Error bounds on the kinetic energy of GaAl

GaAl has a bond of 3.05 Å, with z pointing from Ga to Al. Ĥ is the Coulomb Hamiltonian of 6 electrons (38 more are frozen) in 8 orbitals: 10σ² 11σ² 12σ² of Hartree–Fock (RHF) in cc-pVTZ, and the 5 virtual combinations closest to the STO-3G space. Its rounded integrals define a finite-basis problem, not the continuum one. Energies are in mEh, with totals counted from E(RHF) = −2165.145 Eh. The Fock levels are 10σ −463 (69% on Ga), 11σ −363 (62% on Al), 12σ −189 (55% on Ga), 5π 121 (97% on Ga), 6π 263 (97% on Al) and 13σ 314 (58% on Al). Percentages are uncertified weights of orbitals on atoms and, below, of vectors in excitations i → a of the RHF determinant (only the largest are listed).

ψ is the lowest of 328 ¹A₁ states (in C₂v), and A is the kinetic energy, ½Σp² over the 6 active electrons (in Eh). Operators are projected on these states. Atomic orbitals are the valence STO-3G functions, projected on the active orbitals and Löwdin-orthogonalized. Enclose ⟨A⟩ in ψ from the means E, a and standard deviations σ, Δ of Ĥ, A in trial states φ: Ritz vectors in the Hartree–Fock determinant's Krylov spaces. A sharp floor under the second level may be used. Bounds are rounded outwards. Widths are taken from the printed bounds; other table entries, intermediate steps and diagnostics use unrounded values.

As an exception, ratios quoted in the text come from the printed numbers. Bounds on sin θ are rounded up, and the worst-case cos θ down.

The one-electron matrix of A has the rounded eigenvalues 0.743, 0.9, 1.393 (×2), 1.435, 2.205 (×2), 2.338. Filling the unrounded ones from either end with 3 pairs gives A₋ = 6.07 ≤ A ≤ A₊ = 13.5. Shell by shell, RHF gives 2×1.177 (10σ) + 2×1.178 (11σ) + 2×0.775 (12σ) ≈ 6.26. The determinant's Δ² = 2×0.207² (11σ → 13σ) + 2×0.0758² (12σ → 13σ) + 2×0.0478² (10σ → 13σ) ≈ 0.319², and its σ² = 184² is 16% 11σ² → 6π², 16% 10σ² → 5π² and 13% 10σ 11σ → 5π². The second ¹A₁ level (49% 12σ² → 5π 6π), rounded down, is β = 164. A verified Cholesky factorization of Ĥ − β plus a rank-one term proves that only ψ lies below it (this step needs the whole matrix, and is not timed below).

Write ψ = φ cos θ + χ sin θ, with χ ⊥ φ. Any admixture of levels above β adds to the spread of φ's energy, so (Temple, Eckart) tan θ ≤ σ/(β − E), which for Krylov 2 is 64.51/(164 + 42.8): at worst, sin θ = 0.298 and cos θ = 0.9545. If B ⪰ 0 has mean b in φ, Cauchy–Schwarz gives ⟨B⟩ ≥ ⟨ψ|B|φ⟩²/b ≥ (b cos θ − Δ sin θ)²/b for a positive bracket (Weinhold). Here a = 6.340 and Δ = 0.5478. For B = A − 6.07 the bracket is 0.270×0.9545 − 0.5478×0.298 = 0.094, so ⟨A⟩ ≥ 6.07 + 0.094²/0.270 ≈ 6.10. For B = 13.5 − A the bracket is 7.160×0.9545 − 0.5478×0.298 = 6.671, so ⟨A⟩ ≤ 13.5 − 6.671²/7.160 ≈ 7.29.

The same steps for each trial state, with the milliseconds taken to find it, give:
φ | dimension | ms | E | σ | a | Δ | sin θ ≤ | lower | upper
RHF | 1 | <0.1 | 0.0 | 184 | 6.261 | 0.319 | 0.747 | A₋ | 10.60
Krylov 2 | 2 | 0.2 | −42.8 | 64.5 | 6.340 | 0.548 | 0.298 | 6.10 | 7.29
Krylov 4 | 4 | 0.4 | −46.9 | 11.7 | 6.354 | 0.579 | 0.0555 | 6.29 | 6.44
Krylov 6 | 6 | 0.6 | −47.1 | 3.71 | 6.355 | 0.577 | 0.0176 | 6.335 | 6.378
Krylov 8 | 8 | 0.8 | −47.1 | 1.75 | 6.356 | 0.578 | 0.00829 | 6.346 | 6.367
Krylov 12 | 12 | 1 | −47.1 | 0.239 | 6.3562 | 0.578 | 0.00114 | 6.3548 | 6.3575
Krylov 16 | 16 | 1 | −47.1 | 0.0237 | 6.35618 | 0.578 | 0.000113 | 6.35605 | 6.35632

The RHF value, 6.261023, is first excluded by Krylov 4, and Krylov 16 proves that correlation in this space raises ⟨A⟩ by 0.09502 to 0.09530 Eh. The width at Krylov 16 is 0.28% of 0.0952, the distance from RHF's 6.2610 to the uncertified true 6.3562.

Diagonalization (uncertified) gives E₀ = −47.07 and ⟨A⟩ = 6.356194, and locates the slack. For some of the trial states, the table compares the bound on sin θ that an exact E₀ would allow with the true value, and then shows what the error χ is made of and how much it changes ⟨A⟩:
φ | E − E₀ | Eckart's √((E − E₀)/(β − E₀)) | true sin θ | χ | unsigned cosine of χ and (A − a)φ | linear term, sin 2θ ⟨χ, Aφ⟩ | ⟨A⟩ − a
Krylov 2 | 4.3 | 0.15 | 0.077 | 68% doubles | 0.10 | 0.0085 | 0.016
Krylov 4 | 0.16 | 0.028 | 0.019 | 78% doubles | 0.085 | 0.0018 | 0.0022
Krylov 6 | 0.016 | 0.0089 | 0.0070 | 91% doubles | 0.10 | 0.00082 | 0.00089
Krylov 8 | 0.0036 | 0.0042 | 0.0033 | 86% doubles | 0.055 | −0.00021 | −0.00019
Krylov 12 | 6.5×10⁻⁵ | 0.00056 | 0.00041 | 86% doubles | 0.032 | 1.5×10⁻⁵ | 1.5×10⁻⁵

At Krylov 4, the bound on sin θ is 2.9 times the truth: it allows for an error only 211 above E₀, while the root-mean-square excitation is 632.

With Krylov 16's sin θ ≤ 0.000113, other observables are bounded too:
observable | range | RHF | a | Δ | lower | upper
electric field gradient at Ga, Σq(3z² − r²)/r⁵ over all other charges q, about that nucleus (in a.u.) | [−7.3, 8.2] | −3.0767 | −2.8951 | 2.26 | −2.8956 | −2.8945
Ga–Al π bond order, ½(u†v + v†u) summed over spin, for their atomic p_x orbitals u and v | [−1, 1] | 0 | 0.001686 | 0.119 | 0.001659 | 0.001713

Varying Ga–Al, with new orbitals, Krylov 16 gives:
Ga–Al | β − E | σ | sin θ ≤ | range | a | Δ | lower | upper
2.70 Å | 182 | 0.0446 | 0.000245 | [6.34, 14.17] | 6.61574 | 0.623 | 6.61543 | 6.61605
3.05 Å | 211 | 0.0237 | 0.000113 | [6.07, 13.5] | 6.35618 | 0.578 | 6.35605 | 6.35632
3.60 Å | 220 | 0.0231 | 0.000106 | [5.83, 12.92] | 6.16572 | 0.567 | 6.16559 | 6.16584
4.10 Å | 209 | 0.0192 | 9.19×10⁻⁵ | [5.72, 12.65] | 6.10113 | 0.591 | 6.10102 | 6.10125
4.90 Å | 190 | 0.0211 | 0.000112 | [5.66, 12.47] | 6.08736 | 0.640 | 6.08721 | 6.08751

So ⟨A⟩ falls at each step from 2.70 Å to 4.90 Å.